Thermal magnetization of the spin-½ anisotropic XY antiferromagnet in a field on the CdSO₄ net at T = 16

The infinite CdSO₄ net has sites A and B in each cell (x,y,z). The bonds are A–A(0,1,0), A–B, A–B(0,0,−1), B–B(1,0,0) and their translates, where a bare letter means cell 0. Each site has Pauli matrices X, Y, Z, and H is the sum of 2 XᵢXⱼ + YᵢYⱼ over bonds and −Zᵢ over sites. Bound ⟨Z₁⟩, where spin 1 is on A, in any equilibrium state at temperature T = 16 that has all of H's symmetries.

Bounds are rounded outwards (lower ones down, upper ones up), unless marked "about". Gaps come from the printed numbers.

In equilibrium no local operator a can lower the free energy, which gives the energy–entropy balance ⟨a†[H,a]⟩/T ≥ ⟨a†a⟩ ln(⟨a†a⟩/⟨aa†⟩). The right side is convex, and so at least its tangent (1 + t)⟨a†a⟩ − c⟨aa†⟩ whenever c ≥ eᵗ.

Number the nearby sites 2 = A(0,1,0), 3 = A(0,−1,0), 4 = B, 5 = B(0,0,−1), 6 = A(0,2,0), 7 = B(0,1,0), 8 = B(0,1,−1). Then [H, X₁] = −2iZ₁Y₂ − 2iZ₁Y₃ − 2iZ₁Y₄ − 2iZ₁Y₅ − 2iY₁ and [H, Z₁] = −4iY₁X₂ − 4iY₁X₃ + 2iX₁Y₂ + 2iX₁Y₃ − 4iY₁X₄ + 2iX₁Y₄ − 4iY₁X₅ + 2iX₁Y₅, and so on. Symmetry, with complex conjugation, reduces the averages needed below to m₁ = ⟨Z₁⟩, m₂ = ⟨X₁X₂⟩, m₃ = ⟨Y₁Y₂⟩, m₄ = ⟨Y₁Y₄⟩, m₅ = ⟨X₁X₄⟩, m₆ = ⟨Z₁Z₂⟩, m₇ = ⟨Z₁Y₂Y₃⟩, m₈ = ⟨Z₁Y₂Y₄⟩, m₉ = ⟨Z₁X₂X₃⟩ and m₁₀ = ⟨Z₁X₂X₄⟩. Each inequality is scaled to whole numbers.

For a lower bound:
a = X₂ + iY₂ has ⟨a†a⟩ = 2 − 2m₁, ⟨aa†⟩ = 2 + 2m₁ and ⟨a†[H,a]⟩ = −4 + 4m₁ − 8m₂ − 4m₃ − 4m₄ − 8m₅, and with t = 1/2, c = 5/3 gives 1 + 79m₁ − 6m₂ − 3m₃ − 3m₄ − 6m₅ ≥ 0.
As no m exceeds 1 in size, m₁ ≥ −19/79, about −0.241.

For an upper bound:
a = X₂ − iY₂ − X₁ + iY₁ has ⟨a†a⟩ = 4 + 4m₁ − 2m₂ − 2m₃, ⟨aa†⟩ = 4 − 4m₁ − 2m₂ − 2m₃ and ⟨a†[H,a]⟩ = 8 − 4m₁ − 20m₂ − 12m₃ − 8m₄ − 16m₅ − 12m₆ − 4m₇ − 8m₈ − 8m₉ − 16m₁₀, and with t = 1/2, c = 5/3 gives 14 − 155m₁ − 19m₂ − 13m₃ − 6m₄ − 12m₅ − 9m₆ − 3m₇ − 6m₈ − 6m₉ − 12m₁₀ ≥ 0.
a = X₂ − iY₂ + X₁ − iY₁ has ⟨a†a⟩ = 4 + 4m₁ + 2m₂ + 2m₃, ⟨aa†⟩ = 4 − 4m₁ + 2m₂ + 2m₃ and ⟨a†[H,a]⟩ = 8 + 20m₁ − 12m₂ − 4m₃ − 8m₄ − 16m₅ + 12m₆ + 4m₇ + 8m₈ + 8m₉ + 16m₁₀, and with t = 1, c = 11/4 gives 14 − 71m₁ + 3m₂ + 5m₃ − 2m₄ − 4m₅ + 3m₆ + m₇ + 2m₈ + 2m₉ + 4m₁₀ ≥ 0.
Added with weights 1, 3, these make 56 − 368m₁ − 10m₂ + 2m₃ − 12m₄ − 24m₅ ≥ 0. As no m exceeds 1 in size, m₁ ≤ 13/46, about 0.283.

Imposing this for every a on k connected sites, at 12 equally spaced t up to ±0.6875, with stationarity and positive density matrices on k + 1 sites, is a semidefinite program. Gaps are relative to the last interval's midpoint, 0.0610.
k | shapes of k sites | unknown averages | m₁ ≥ | m₁ ≤ | gap | time
1 | 1 | 7 | −0.182 | 0.266 | 734% | 0.09 s
2 | 2 | 33 | 0.019 | 0.105 | 141% | 0.3 s
3 | 3 | 274 | 0.031 | 0.091 | 98% | 7 s

At k = 3, the range is [−0.988, 0.988] without the balance inequalities, [0.028, 0.151] with only the negative t, [0.029, 0.091] with only the positive t, and [0.029, 0.092] with four t up to ±0.5625. Leaving out stationarity changes neither end by as much as 0.001. At other temperatures, with the t spaced to suit, it is [0.013, 0.018] at T = 64, [0.024, 0.039] at T = 32, [−0.016, 0.222] at T = 8 and [−0.134, 0.412] at T = 4.